Choosing moments to bound the energy of the cation of acrylic acid in the Hubbard model

The neutral parent is C₃H₄O₂, with the SMILES C=CC(=O)O. Its five heavy atoms, numbered in that order, have one π orbital each, and the four bonds are 1–2–3–4 and 3–5. The Hamiltonian is H = −t Σ hᵢⱼ + Σ εᵢnᵢ + U Σ nᵢ↑nᵢ↓, where hᵢⱼ = Σσ (c†ᵢσ cⱼσ + h.c.) hops along a bond. Here t = 1 and U = 4, so energies are in units of t. The site energy εᵢ is −1 on oxygen 4, −4 on oxygen 5, and 0 elsewhere.

E₀ is the lowest energy of this finite lattice model with five π electrons. Which of 11 families of constraints raise a lower bound on it most cheaply?

Bounds are rounded outwards (lower ones down, upper ones up). Unless stated otherwise, gaps and percentages come from the printed numbers.

The Hückel levels are −4.269, −1.747, −1, 0.420 and 1.596, so five free electrons leave an open shell, with one in the orbital at −1, at a total of −13.03. With the interaction, the best determinant found gives E₀ ≤ −7.7049, and a numerical eigenvector of spin 1/2 over 100 determinants gives E₀ ≤ −8.1776. Their difference, 0.4727, serves as the correlation energy.

A ground state chosen with total Sᶻ = ½ makes the matrix ⟨A†B⟩ positive semidefinite for A, B in any list of operators, and has ⟨A†(Σnᵢ − 5)⟩ = ⟨A†(Sᶻ − ½)⟩ = 0, so the least ⟨H⟩ under these conditions is a lower bound. The first list has 1, cᵢσ, nᵢ, nᵢ↑nᵢ↓, cᵢ↑cᵢ↓, the spins Sᵢ and their adjoints. Operators that lead to an impossible sector are set to annihilate the state. There are 145 unknown moments, and the bound is −10.2263. No state has the optimal moments found. They make atom 2 empty, single and double with probabilities p₀ = 0.000, p₁ = 1.000 and p₂ = 0.000, for which Cauchy–Schwarz limits √(⟨h₁₂⟩² + ⟨h₂₃⟩²) to √(8p₁)(√p₀ + √p₂) = 0.00, yet they have √(1.848² + 0.765²) = 2.00.

At atom 3 the equations of motion are
  [c₃↑, H] = −c₂↑ − c₄↑ − c₅↑ + 4n₃↓c₃↑,
  [n₃↓c₃↑, H] = 4n₃↓c₃↑ − (n₃↓c₂↑ − S⁻₃c₂↓ + c†₂↓c₃↑c₃↓) − (n₃↓c₄↑ − S⁻₃c₄↓ + c†₄↓c₃↑c₃↓) − (n₃↓c₅↑ − S⁻₃c₅↓ + c†₅↓c₃↑c₃↓).
They suggest some of these 11 candidates, each taken together with adjoints, spin-rotated images and i ↔ j:
- Hubbard operators: nᵢ↓cᵢ↑ on the 5 atoms
- bond hops: c†ᵢσ cⱼσ′ on the 4 bonds
- spin-dressed electrons: Sᶻᵢcⱼ↑ + S⁻ᵢcⱼ↓ on the 4 bonds
- charge-dressed electrons: nᵢcⱼ↑ on the 4 bonds
- pair-dressed holes: c†ⱼ↓cᵢ↑cᵢ↓ on the 4 bonds
- spin-3/2 operators: S⁺ᵢcⱼ↓ on the 4 bonds
- distant spin dressings: Sᶻᵢcₖ↑ + S⁻ᵢcₖ↓ on the 4 pairs i, k two bonds apart
- distant hops: c†ᵢσ cₖσ′ on the 4 pairs i, k two bonds apart
- two-site density matrices: ρ ⪰ 0 on the 4 bonds
- three-site density matrices: ρ ⪰ 0 on the 4 connected triples
- stationarity conditions: ⟨[H, A†B]⟩ = 0, true of any eigenstate, for A and B of the form cᵢ↑ or nᵢ↓cᵢ↑

Each round tries every candidate left. The table gives the share of the remaining gap that it closes, and in brackets the moments that it adds. Of those that close at least 2% and a third of the round's largest share, the best per added moment is kept. A row ends when its family is kept. We stop after six rounds. Figures for sets whose bounds aren't printed use unrounded values.

candidate | round 1 | round 2 | round 3 | round 4 | round 5 | round 6
Hubbard operators | 84% (60) | 80% (36)
bond hops | 86% (168) | 70% (152) | 12% (152) | 9% (116) | 6% (100) | 2% (84)
spin-dressed electrons | 0% (124) | 57% (100) | 66% (148)
charge-dressed electrons | 54% (112) | 32% (88) | 33% (136) | 36% (184) | 51% (208)
pair-dressed holes | 66% (96) | 38% (80) | 30% (128) | 36% (184)
spin-3/2 operators | 0% (164) | 19% (144) | 9% (192) | 30% (172) | 31% (196) | 32% (236)
distant spin dressings | 0% (117) | 21% (117) | 35% (135) | 37% (227) | 46% (264) | 57% (301)
distant hops | 13% (154) | 19% (154) | 8% (138) | 7% (110) | 6% (102) | 4% (94)
two-site density matrices | 66% (24)
three-site density matrices | 98% (708) | 93% (684) | 84% (660) | 83% (560) | 82% (456) | 80% (360)
stationarity conditions | 0% (80) | 15% (72) | 26% (53) | 9% (53) | 8% (44) | 30% (0)

round | added | moments | largest block | seconds for the kept set | E₀ ≥ | gap/correlation energy
1 | two-site density matrices | 169 | 14 | 0.1 | −8.8775 | 148%
2 | Hubbard operators | 205 | 14 | 0.2 | −8.3168 | 29%
3 | spin-dressed electrons | 353 | 18 | 0.3 | −8.2244 | 9.9%
4 | pair-dressed holes | 537 | 26 | 0.7 | −8.2076 | 6.3%
5 | charge-dressed electrons | 745 | 34 | 1.4 | −8.1922 | 3.1%
6 | stationarity conditions | 745 | 34 | 1.5 | −8.1878 | 2.2%

The spin-dressed electrons work together with the two-site density matrices: they raise the bound by under 0.001 in round 1, but by 0.400 in round 2. Once the Hubbard operators are in, the gain from three-site density matrices falls from 0.650 to 0.117. Leaving one family out of the final set multiplies its gap by 1.00 (two-site density matrices), 5.3 (Hubbard operators), 4.6 (spin-dressed electrons), 2.7 (pair-dressed holes), 2.7 (charge-dressed electrons) and 1.43 (stationarity conditions).

Here are some uncertified moments of the optima found, beside the trial state's. Some spin correlations are left out.

moment | round 1 | round 2 | round 6 | trial state
⟨n₁⟩ | 0.872 | 0.859 | 0.870 | 0.873
⟨n₂⟩ | 0.910 | 0.830 | 0.871 | 0.881
⟨n₃⟩ | 0.820 | 0.696 | 0.669 | 0.666
⟨n₄⟩ | 0.976 | 0.962 | 0.948 | 0.947
⟨n₅⟩ | 1.422 | 1.653 | 1.642 | 1.633
⟨n₁↑n₁↓⟩ | 0.044 | 0.037 | 0.046 | 0.047
⟨n₂↑n₂↓⟩ | 0.065 | 0.062 | 0.078 | 0.080
⟨n₃↑n₃↓⟩ | 0.033 | 0.052 | 0.052 | 0.051
⟨n₄↑n₄↓⟩ | 0.034 | 0.030 | 0.026 | 0.025
⟨n₅↑n₅↓⟩ | 0.427 | 0.658 | 0.648 | 0.640
⟨h₁₂⟩ | 1.286 | 1.218 | 1.301 | 1.314
⟨h₂₃⟩ | 1.246 | 0.926 | 0.851 | 0.840
⟨h₃₄⟩ | 0.868 | 0.799 | 0.720 | 0.703
⟨h₃₅⟩ | 1.224 | 1.154 | 1.196 | 1.210
⟨S₁·S₂⟩ | – | – | −0.444 | −0.455
⟨S₂·S₃⟩ | – | – | −0.098 | −0.097
⟨S₃·S₄⟩ | – | – | −0.126 | −0.114
⟨S₃·S₅⟩ | – | – | −0.203 | −0.209

With the multipliers checked in interval arithmetic, the families kept give −8.1878 ≤ E₀ ≤ −8.1776.